Order of two Bloch levels at M in a tetragonal lattice with space group P4₂/m

A particle in the infinite continuum has H = −∇² + V, with

V = 0.5 C₁ + C₂ − 0.5 C₃
C₁ = cos x + cos y
C₂ = sin x sin y cos z
C₃ = cos x cos 3z − cos y cos 3z

The coordinates are the phases bᵢ·r of the cell's reciprocal basis, so ∇² = ∂x² + ∂y² + 0.25∂z², with energies in units of ħ²b₁²/2m. Reciprocal vectors G = (h, j, l) have integer entries, and |G|² = h² + j² + 0.25l².

At Bloch vector k = (1/2, 1/2, 0), sector A is odd under (x, y, z) → (x, y, −z) and (−y, x, −z + π). Sector B is even under (−y, x, −z + π), and odd under (x, y, −z). Bound their lowest levels, E_A and E_B, and Δ = E_B − E_A.

Bounds are rounded outwards (lower ones down, upper ones up). Percentages, and bounds on Δ for this V, come from the printed numbers.

Term by term V ≥ −(0.5×2 + 1×1 + 0.5×2) = −3, and subdividing the cell proves V ≥ v = −1.42.

Sector A has symmetrized waves of kinetic energy 0.75, 1.5, 2.75, …, of which 17 are needed.

function | kinetic energy t | mean square
f₁ = sin(x/2) sin(y/2) sin z | 0.75 | 1/8
f₂ = cos(x/2) cos(y/2) sin 2z | 1.5 | 1/8
f₃ = cos(3x/2 + y/2) sin z − cos(x/2 − 3y/2) sin z | 2.75 | 1/2
f₄ = cos(3x/2 − y/2) sin z − cos(x/2 + 3y/2) sin z | 2.75 | 1/2
f₅ = cos(3x/2 + y/2) sin 2z + cos(x/2 − 3y/2) sin 2z | 3.5 | 1/2
f₆ = cos(3x/2 − y/2) sin 2z + cos(x/2 + 3y/2) sin 2z | 3.5 | 1/2
f₇ = cos(x/2) cos(y/2) sin 4z | 4.5 | 1/8
f₈ = sin(3x/2) sin(3y/2) sin z | 4.75 | 1/8
f₉ = cos(3x/2) cos(3y/2) sin 2z | 5.5 | 1/8
f₁₀ = cos(3x/2 + y/2) sin 4z + cos(x/2 − 3y/2) sin 4z | 6.5 | 1/2
f₁₁ = cos(3x/2 − y/2) sin 4z + cos(x/2 + 3y/2) sin 4z | 6.5 | 1/2
f₁₂ = cos(5x/2 + y/2) sin z − cos(x/2 − 5y/2) sin z | 6.75 | 1/2
f₁₃ = cos(5x/2 + y/2) sin 2z + cos(x/2 − 5y/2) sin 2z | 7.5 | 1/2
f₁₄ = cos(5x/2 − y/2) sin 2z + cos(x/2 + 5y/2) sin 2z | 7.5 | 1/2
f₁₅ = cos(3x/2) cos(3y/2) sin 4z | 8.5 | 1/8
f₁₆ = cos(5x/2 + 3y/2) sin 2z + cos(3x/2 − 5y/2) sin 2z | 9.5 | 1/2
f₁₇ = cos(5x/2 + y/2) sin 4z + cos(x/2 − 5y/2) sin 4z | 10.5 | 1/2

C₁f₁ = −f₁ − (1/4) f₃ + (1/4) f₄
C₂f₁ = (1/8) f₂ − (1/16) f₅ − (1/16) f₆ + (1/8) f₉
C₃f₁ = (1/8) f₅ − (1/8) f₆ − (1/8) f₁₀ + (1/8) f₁₁
Vf₁ = −0.5 f₁ + 0.125 f₂ − 0.125 f₃ + 0.125 f₄ − 0.125 f₅ + 0.125 f₉ + 0.0625 f₁₀ − 0.0625 f₁₁
C₁f₃ = −f₁ + (1/2) f₄ − f₈ + (1/2) f₁₂
C₂f₃ = −(1/4) f₂ + (1/8) f₆ + (1/8) f₁₄ − (1/8) f₁₆
C₃f₃ = −(1/2) f₂ + (1/4) f₆ + (1/2) f₇ + (1/2) f₉ − (1/4) f₁₁ − (1/4) f₁₃ − (1/2) f₁₅ + (1/4) f₁₇
Vf₃ = −0.5 f₁ + 0.25 f₄ − 0.25 f₇ − 0.5 f₈ − 0.25 f₉ + 0.125 f₁₁ + 0.25 f₁₂ + 0.125 f₁₃ + 0.125 f₁₄ + 0.25 f₁₅ − 0.125 f₁₆ − 0.125 f₁₇

So f₁ has energy θ = 0.75 − 0.5 = 0.25, and squared couplings (after normalization) w₂ = 0.125² = 0.015625, w₃ = 0.125²×4 = 0.0625, w₄ = 0.125²×4 = 0.0625, w₅ = 0.125²×4 = 0.0625, w₉ = 0.125² = 0.015625, w₁₀ = 0.0625²×4 = 0.015625 and w₁₁ = 0.0625²×4 = 0.015625. Orthogonal to f₁ and f₃, H ≥ t + v ≥ 1.5 − 1.42 = 0.08. So E = −0.022 is a lower bound if the Schur complement of H − E on f₁ and f₃ is nonnegative. Each other function lowers that by at most the product of its couplings over t + v − E, which leaves 1/8 × [[a, b], [b, c]], with
a = 0.272 − 0.015625/0.102 − 0.0625/1.352 − 0.0625/2.102 − 0.015625/4.102 − 0.03125/5.102 ≥ 0.0329
c = 11.088 − 0.25/1.352 − 0.0625/3.102 − 0.25/3.352 − 0.0625/4.102 − 0.0625/5.102 − 0.25/5.352 − 0.125/6.102 − 0.0625/7.102 − 0.0625/8.102 − 0.0625/9.102 ≥ 10.6902
|b| = |−0.5 − 0.125/1.352 + 0.03125/4.102 + 0.03125/5.102| ≤ 0.5788
As a > 0 and ac ≥ b², E_A ≥ −0.022. From above, f₁ + u f₃ has energy (0.25 − u + 11 u²)/(1 + 4 u²), and u = 0.05 gives E_A ≤ 0.226.

Sector B starts at t = 0.75, 1.5, 2.75, …, of which 17 are needed.

function | t | mean square
g₁ = cos(x/2) cos(y/2) sin z | 0.75 | 1/8
g₂ = sin(x/2) sin(y/2) sin 2z | 1.5 | 1/8
g₃ = cos(3x/2 + y/2) sin z + cos(x/2 − 3y/2) sin z | 2.75 | 1/2
g₄ = cos(3x/2 − y/2) sin z + cos(x/2 + 3y/2) sin z | 2.75 | 1/2
g₅ = cos(3x/2 + y/2) sin 2z − cos(x/2 − 3y/2) sin 2z | 3.5 | 1/2
g₆ = cos(3x/2 − y/2) sin 2z − cos(x/2 + 3y/2) sin 2z | 3.5 | 1/2
g₇ = sin(x/2) sin(y/2) sin 4z | 4.5 | 1/8
g₈ = cos(3x/2) cos(3y/2) sin z | 4.75 | 1/8
g₉ = sin(3x/2) sin(3y/2) sin 2z | 5.5 | 1/8
g₁₀ = cos(3x/2 + y/2) sin 4z − cos(x/2 − 3y/2) sin 4z | 6.5 | 1/2
g₁₁ = cos(3x/2 − y/2) sin 4z − cos(x/2 + 3y/2) sin 4z | 6.5 | 1/2
g₁₂ = cos(5x/2 + y/2) sin z + cos(x/2 − 5y/2) sin z | 6.75 | 1/2
g₁₃ = cos(5x/2 + y/2) sin 2z − cos(x/2 − 5y/2) sin 2z | 7.5 | 1/2
g₁₄ = cos(5x/2 − y/2) sin 2z − cos(x/2 + 5y/2) sin 2z | 7.5 | 1/2
g₁₅ = sin(3x/2) sin(3y/2) sin 4z | 8.5 | 1/8
g₁₆ = cos(5x/2 + 3y/2) sin 2z − cos(3x/2 − 5y/2) sin 2z | 9.5 | 1/2
g₁₇ = cos(5x/2 + y/2) sin 4z − cos(x/2 − 5y/2) sin 4z | 10.5 | 1/2

C₁g₁ = g₁ + (1/4) g₃ + (1/4) g₄
C₂g₁ = (1/8) g₂ − (1/16) g₅ + (1/16) g₆ + (1/8) g₉
C₃g₁ = −(1/8) g₅ − (1/8) g₆ + (1/8) g₁₀ + (1/8) g₁₁
Vg₁ = 0.5 g₁ + 0.125 g₂ + 0.125 g₃ + 0.125 g₄ + 0.125 g₆ + 0.125 g₉ − 0.0625 g₁₀ − 0.0625 g₁₁
C₁g₃ = g₁ + (1/2) g₄ + g₈ + (1/2) g₁₂
C₂g₃ = −(1/4) g₂ − (1/8) g₆ + (1/8) g₁₄ − (1/8) g₁₆
C₃g₃ = (1/2) g₂ + (1/4) g₆ − (1/2) g₇ − (1/2) g₉ − (1/4) g₁₁ − (1/4) g₁₃ + (1/2) g₁₅ + (1/4) g₁₇
Vg₃ = 0.5 g₁ − 0.5 g₂ + 0.25 g₄ − 0.25 g₆ + 0.25 g₇ + 0.5 g₈ + 0.25 g₉ + 0.125 g₁₁ + 0.25 g₁₂ + 0.125 g₁₃ + 0.125 g₁₄ − 0.25 g₁₅ − 0.125 g₁₆ − 0.125 g₁₇

Here θ = 0.75 + 0.5 = 1.25, and w₂ = 0.125² = 0.015625, w₃ = 0.125²×4 = 0.0625, w₄ = 0.125²×4 = 0.0625, w₆ = 0.125²×4 = 0.0625, w₉ = 0.125² = 0.015625, w₁₀ = 0.0625²×4 = 0.015625 and w₁₁ = 0.0625²×4 = 0.015625. Keeping g₁ and g₃, with E = 0.03 below 1.5 − 1.42:
a = 1.22 − 0.015625/0.05 − 0.0625/1.3 − 0.0625/2.05 − 0.015625/4.05 − 0.03125/5.05 ≥ 0.818
c = 10.88 − 0.25/0.05 − 0.25/1.3 − 0.25/2.05 − 0.0625/3.05 − 0.25/3.3 − 0.0625/4.05 − 0.0625/5.05 − 0.25/5.3 − 0.125/6.05 − 0.0625/7.05 − 0.0625/8.05 − 0.0625/9.05 ≥ 5.35
|b| = |0.5 + 0.0625/0.05 − 0.125/1.3 + 0.125/2.05 − 0.03125/4.05 + 0.03125/5.05| ≤ 1.714
As a > 0 and ac ≥ b², E_B ≥ 0.03. From above, g₁ + u g₃ has energy (1.25 + u + 11 u²)/(1 + 4 u²), and u = −0.081 gives E_B ≤ 1.21.

So far −0.196 ≤ Δ ≤ 1.232, which leaves the order open. Now let P project on a sector's n functions of least kinetic energy, listed above or not. Ritz's upper bound ignores the rest. Schur's lower bound keeps the couplings to them, but lowers V to −1.42 among them. Aronszajn's lowers W = V + 1.42 ≥ 0 to WP(PWP)⁻¹PW, and also bounds the second level, which Temple's inequality needs.

sector | n | Ritz (upper) | Schur | Aronszajn | Temple | (upper − best lower)/splitting | time
A | 1 | 0.25 | −0.03 | 0.00 | no bound | 37% | 3 ms
A | 5 | 0.191 | 0.149 | 0.153 | 0.118 | 5.6% | 3 ms
A | 11 | 0.173 | 0.162 | 0.162 | 0.142 | 1.6% | 5 ms
A | 27 | 0.16460 | 0.16439 | 0.16440 | 0.16352 | 0.030% | 6 ms
A | 62 | 0.1644273 | 0.1644249 | 0.1644250 | 0.1644048 | 0.00034% | 12 ms
B | 1 | 1.25 | 0.06 | 0.07 | no bound | 175% | 3 ms
B | 5 | 0.883 | 0.806 | 0.814 | 0.247 | 10% | 3 ms
B | 11 | 0.849 | 0.836 | 0.837 | 0.680 | 1.8% | 3 ms
B | 27 | 0.83955 | 0.83916 | 0.83917 | 0.83042 | 0.056% | 4 ms
B | 62 | 0.8392275 | 0.8392208 | 0.8392209 | 0.8389348 | 0.00098% | 9 ms

Hence 0.6747936 ≤ Δ ≤ 0.6748025, and A is lower. Among all the levels at this k (uncertified), E_A is band 3 and E_B is band 11.

First-order perturbation theory gives Δ = 1. Second order gives 0.25 − 0.015625/0.75 − 0.125/2 − 0.0625/2.75 − 0.015625/4.75 − 0.03125/5.75 ≈ 0.1352 for A, which is provably too low, by about 4.3% of |Δ|. For B it gives 1.25 − 0.015625/0.75 − 0.125/2 − 0.0625/2.75 − 0.015625/4.75 − 0.03125/5.75 ≈ 1.1352, which is provably too high, by about 44% of |Δ|.

By Hellmann–Feynman, ⟨C⟩ is a level's slope in that term's amplitude. The means in the converged states are uncertified, and the last column is proved.

term | mean in f₁ | in state A | in g₁ | in state B | Δ without the term
C₁ | −1 | −1.18 | 1 | −0.86 | [−0.000001, 0.000001]
C₂ | 0 | −0.04 | 0 | −0.15 | [0.742, 0.743]
C₃ | 0 | 0.05 | 0 | 0.08 | [0.682, 0.683]